Ground-space overlaps and the gap of a 4-state chain with a matrix-product ground state

On an infinite chain with the states |0⟩, |1⟩, |2⟩, |3⟩, Ω has amplitudes ⋯A(s₁)A(s₂)⋯, where
A(0) = [[1,0], [0,0]]
A(1) = [[1,0], [0,−2]]
A(2) = [[0,1], [−1,0]]
A(3) = [[1,−1], [0,0]]
In H = Σhᵢ, each h projects 2 adjacent sites on the kernel of their density matrix in Ω. Bound the bulk gap Δ.

All bounds are rounded outwards (lower ones down, upper ones up). Percentages come from the printed bounds.

The entries of A(s₁)A(s₂) give the 2-site states that occur in Ω:
(1,1): |00⟩ + |01⟩ + |03⟩ + |10⟩ + |11⟩ + |13⟩ − |22⟩ + |30⟩ + |31⟩ + |32⟩ + |33⟩
(1,2): |02⟩ − |03⟩ + |12⟩ − |13⟩ − 2|21⟩ + 2|31⟩ + |32⟩ − |33⟩
(2,1): 2|12⟩ − |20⟩ − |21⟩ − |23⟩
(2,2): 4|11⟩ − |22⟩ + |23⟩
They span 4 of 16 dimensions. Products of length 1 span all 2×2 matrices and 2 sites have exactly 4 zero-energy states. So on any longer stretch those differ only by their end indices, and Ω is the infinite chain's only one.

Lower bounds. Let εₘ be the least nonzero level of m consecutive terms with open ends. Terms more than 1 apart commute, so their products are ≥ 0, and ‖h‖ ≤ 1. Squaring the block and adding its translates, as Knabe did, then gives Δ ≥ (mεₘ − 1)/(m − 1), which no length below makes positive. A semidefinite program also finds a γ for which H² − γH splits into positive m-term pieces and positive distant products, so Δ ≥ γ.
m | largest matrix | εₘ ≥ | unknowns in the program | γ | seconds
2 | 64 | 0.2942 | 78 | 0.0218 | 0.06
3 | 256 | 0.2477 | 1830 | 0.0812 | 4
4 | 1024 | 0.1893 | – | not run | 1

The transfer map E(X) = ΣA(s)XA(s)ᵀ is [[3,−1,−1,2], [0,−2,−1,0], [0,−1,−2,0], [1,0,0,4]] on X₁₁,X₁₂,X₂₁,X₂₂. From (x + 3)(x + 1)(x − 2)(x − 5) = 0 its top eigenvalue is λ = 5, with left eigenvector L = [[8,−1], [−1,16]] and right R = diag(1, 1). The next in modulus is −3, so the correlation length is 1.96.

Inner products of n-site ground states are entries of Eⁿ:
E²: [[11,0,0,14], [0,5,4,0], [0,4,5,0], [7,−1,−1,18]]
E³: [[47,−11,−11,78], [0,−14,−13,0], [0,−13,−14,0], [39,−4,−4,86]]
E⁴: [[219,−14,−14,406], [0,41,40,0], [0,40,41,0], [203,−27,−27,422]]
E⁵: [[1063,−177,−177,2062], [0,−122,−121,0], [0,−121,−122,0], [1031,−122,−122,2094]]
They fix δ = ‖G_XY G_YZ − G_XYZ‖, where G projects on the zero-energy states of adjacent stretches X, Y, Z. Following Fannes, Nachtergaele and Werner, cover the chain by blocks XY of m terms, s = |X| = |Z| sites apart. Each is at least εₘ(1 − G), and those projectors add up to an operator with gap at least 1 − 2δ. Averaging over the s placements gives Δ ≥ (s/m)εₘ(1 − 2δ):
2+1+2 sites: δ ≤ 0.705, no bound
2+2+2 sites: δ ≤ 0.35, Δ ≥ (2/3)·0.2477·0.3 ≥ 0.0495
3+2+3 sites: δ ≤ 0.378, Δ ≥ (3/4)·0.1893·0.244 ≥ 0.0346
Nachtergaele's martingale method instead sorts an excitation by the leftmost site Z at which it leaves the ground space. If YZ has n sites and m terms, X is infinite and δ√n < 1, then Δ ≥ εₘ(1 − δ√n)²/m:
∞+2+1 sites: δ ≤ 0.337, δ√3 ≤ 0.584, Δ ≥ 0.2942·0.416²/2 ≥ 0.0254
∞+3+1 sites: δ ≤ 0.214, δ√4 ≤ 0.428, Δ ≥ 0.2477·0.572²/3 ≥ 0.0270
∞+4+1 sites: δ ≤ 0.123, δ√5 ≤ 0.276, Δ ≥ 0.1893·0.724²/4 ≥ 0.0248

One site has density matrix [[8,8,1,8], [8,72,3,6], [1,3,24,−7], [8,6,−7,16]]/120. A single mode Σₓe^(ikx)(Oₓ − ⟨O⟩)Ω is orthogonal to Ω, so Δ is at most its energy f/S, where f and S are the Fourier sums over all x of ⟨O₀†HOₓ⟩ and of the connected Cₓ = ⟨O₀†Oₓ⟩. Cₓ and S come from unrounded values. The 9 best distinct bounds from the |s⟩⟨t|, with k the best multiple of π/2 or π/3 for each O:
O | ⟨O⟩ | C₀, C₁, C₂ | f | k | S | Δ ≤
|0⟩⟨0| | 1/15 | 14/225, 2/225, 4/1125 | 0.0968 + 0.00189 cos k | 0 | 62/675 | 1.08
|1⟩⟨0| | 1/15 | 14/225, 2/225, 4/1125 | 0.07642 − 0.002649 cos k | 0 | 62/675 | 0.804
|1⟩⟨1| | 3/5 | 6/25, 2/25, 4/125 | 0.248 + 0.0328 cos k | 0 | 38/75 | 0.555
|1⟩⟨2| | 1/40 | 319/1600, −129/1600, 451/8000 | 0.147 + 0.00685 cos k | π | 261/400 | 0.215
|1⟩⟨3| | 1/20 | 157/1200, −19/1200, 53/6000 | 0.120 − 0.0121 cos k | π | 797/4200 | 0.697
|2⟩⟨0| | 1/120 | 0.0666, −1/14400, 0.00293 | 0.09522 + 0.02439 cos k | π | 709/8400 | 0.840
|2⟩⟨1| | 1/40 | 959/1600, −129/1600, 451/8000 | 0.743 + 0.119 cos k | π | 421/400 | 0.593
|3⟩⟨0| | 1/15 | 14/225, 2/225, 4/1125 | 0.0876 + 0.00882 cos k | 0 | 62/675 | 1.05
|3⟩⟨3| | 2/15 | 26/225, 2/225, 4/1125 | 0.138 + 0.0108 cos k | 0 | 98/675 | 1.03
Optimizing a plane wave of one tensor that replaces the A's on 1, 2, 3, 4 sites (12, 48, 192, 768 parameters, 4 s) gives Δ ≤ 0.0926, 0.0896, 0.0895, 0.0895 at k = π.

So 0.0812 ≤ Δ ≤ 0.0895, a width of 9.3% of the upper bound. Overlapping blocks reach 55% of the upper bound, and the martingale method 30%.